The saturation field of a spin-½ Heisenberg strip with two sites, one triangle and one square per cell

Each cell n ∈ ℤ has spins aₙ and bₙ of length ½ (ħ = 1), and

H = H₀ − h Sᶻ_total, with H₀ = Σₙ [−aₙ·bₙ − aₙ·aₙ₊₁ + aₙ·aₙ₊₂ − bₙ·bₙ₊₂].

Bracket h_sat, the least h at which the polarized state is a ground state.

Bounds and percentage ranges are rounded outwards (lower ends down, upper ends up), but values after ≈ are rounded to the nearest. Excesses come from the printed numbers.

The polarized state has ⟨H₀⟩ = −3 × 1/4 + 1/4 = −0.5 per cell. A magnon (one spin lowered by a step) of momentum k costs an eigenvalue of h + T, where the Hermitian matrix T has

T_aa = 0.5 − cos k + cos 2k, T_bb = 1.5 − cos 2k, T_ab = −0.5.

With u = cos k, det(h + T) = h² − uh + 2h − 4u⁴ + 2u³ + 6u² − 2.5u − 1.5. This is h(h + 1) at k = 0 and h² + 3h + 1 at k = π. Over all k, the largest root in h occurs at k ≈ 0.417π. Below it a magnon lowers the energy, so h_sat ≥ h₁ ≈ 0.70623.

For each spin let ν = ½ − Sᶻ and β = S⁺. Then, summing the quadratic form over sites, H = const + β†(h + T)β + V, with

V = Σₙ [−ν(aₙ)ν(bₙ) − ν(aₙ)ν(aₙ₊₁) + ν(aₙ)ν(aₙ₊₂) − ν(bₙ)ν(bₙ₊₂)].

Magnons attract through ν(aₙ)ν(bₙ), ν(aₙ)ν(aₙ₊₁) and ν(bₙ)ν(bₙ₊₂), so h₁ might not suffice.

N magnons that change H₀ by E prove h_sat ≥ −E/N. On Bloch sums of the magnon pairs a₁a₂, a₁a₄, a₁a₆ and b₁a₂ with momentum π, H₀ changes by [[−1, 1, 0, −0.5], [1, 1, 1, 0], [0, 1, 1, 0], [−0.5, 0, 0, 2]], with lowest level at most −1.5372, so h_sat ≥ 0.7686, above h₁. Each row below limits the span from the first magnon to the last, in sites ordered a₁, b₁, a₂, …, which cramps the larger N.

N | greatest span | states | momentum | mean span | h_sat ≥ | above h₁?
2 | 48 | 96 | π | 3.3 | 0.8205 | yes
3 | 24 | 552 | 0.61π | 13.9 | 0.7414 | yes
4 | 16 | 1120 | 0 | 12.2 | 0.6648 | no
5 | 12 | 990 | 0 | 9.9 | 0.3608 | no
6 | 12 | 1584 | 0 | 9.9 | 0.2627 | no

The two magnons favour a₁a₂ (72%), a₁a₄ (18%) and a₁a₆ (4.5%), with the rest spread over other configurations.

From above, H is the sum of the translates of

K = −(1/3) (a₁·b₁ + a₂·b₂ + a₃·b₃) − (1/2) (a₁·a₂ + a₂·a₃) + a₁·a₃ − b₁·b₃ − h[(1/3) (aᶻ₁ + aᶻ₂ + aᶻ₃ + bᶻ₁ + bᶻ₂ + bᶻ₃)],

whose polarized state lies below all its states with 1, 2, 3 and 4 magnons beyond h ≈ 1.7972, 0.899, 0.599 and 0.449 respectively (no larger number needs more than the highest of these), so h_sat ≤ 1.798. Longer runs of sites, and added terms that cancel between translates, give these upper bounds:

best cluster tried of each length | equal shares | best terms added | excess over 0.8205 | time
a₁…b₃ | 1.798 | 1.062 | 29% | 0.09 s
a₁…a₄ | 1.161 | 1.062 | 29% | 0.09 s
b₁…a₅ | 1.171 | 1.062 | 29% | 0.2 s
a₁…a₅ | 1.146 | 0.934 | 14% | 2 s

So 0.8205 ≤ h_sat ≤ 0.934, which exceeds h₁ by 16.1 to 32.3%. The lower bound comes from the row with N = 2 and greatest span 48, and the upper from the row a₁…a₅, by separate certificates that are not printed.

With coupling g on aₙ·bₙ + aₙ·aₙ₊₁ + bₙ·bₙ₊₂, and 2, 3 and 4 magnons kept within spans of only 32, 16 and 10 sites, which can understate or hide their binding:

g | h₁ | reached at | from 2 to 4 magnons | best upper bound on b₁…a₅
−0.25 | 1.6397 | k ≈ 0.480π | 1.6540 (N = 2) | 1.7563
−0.5 | 1.3059 | k ≈ 0.460π | 1.3560 (N = 2) | 1.5208
−1.5 | 0.1925 | k ≈ 0.368π | 0.3292 (N = 2) | 0.6105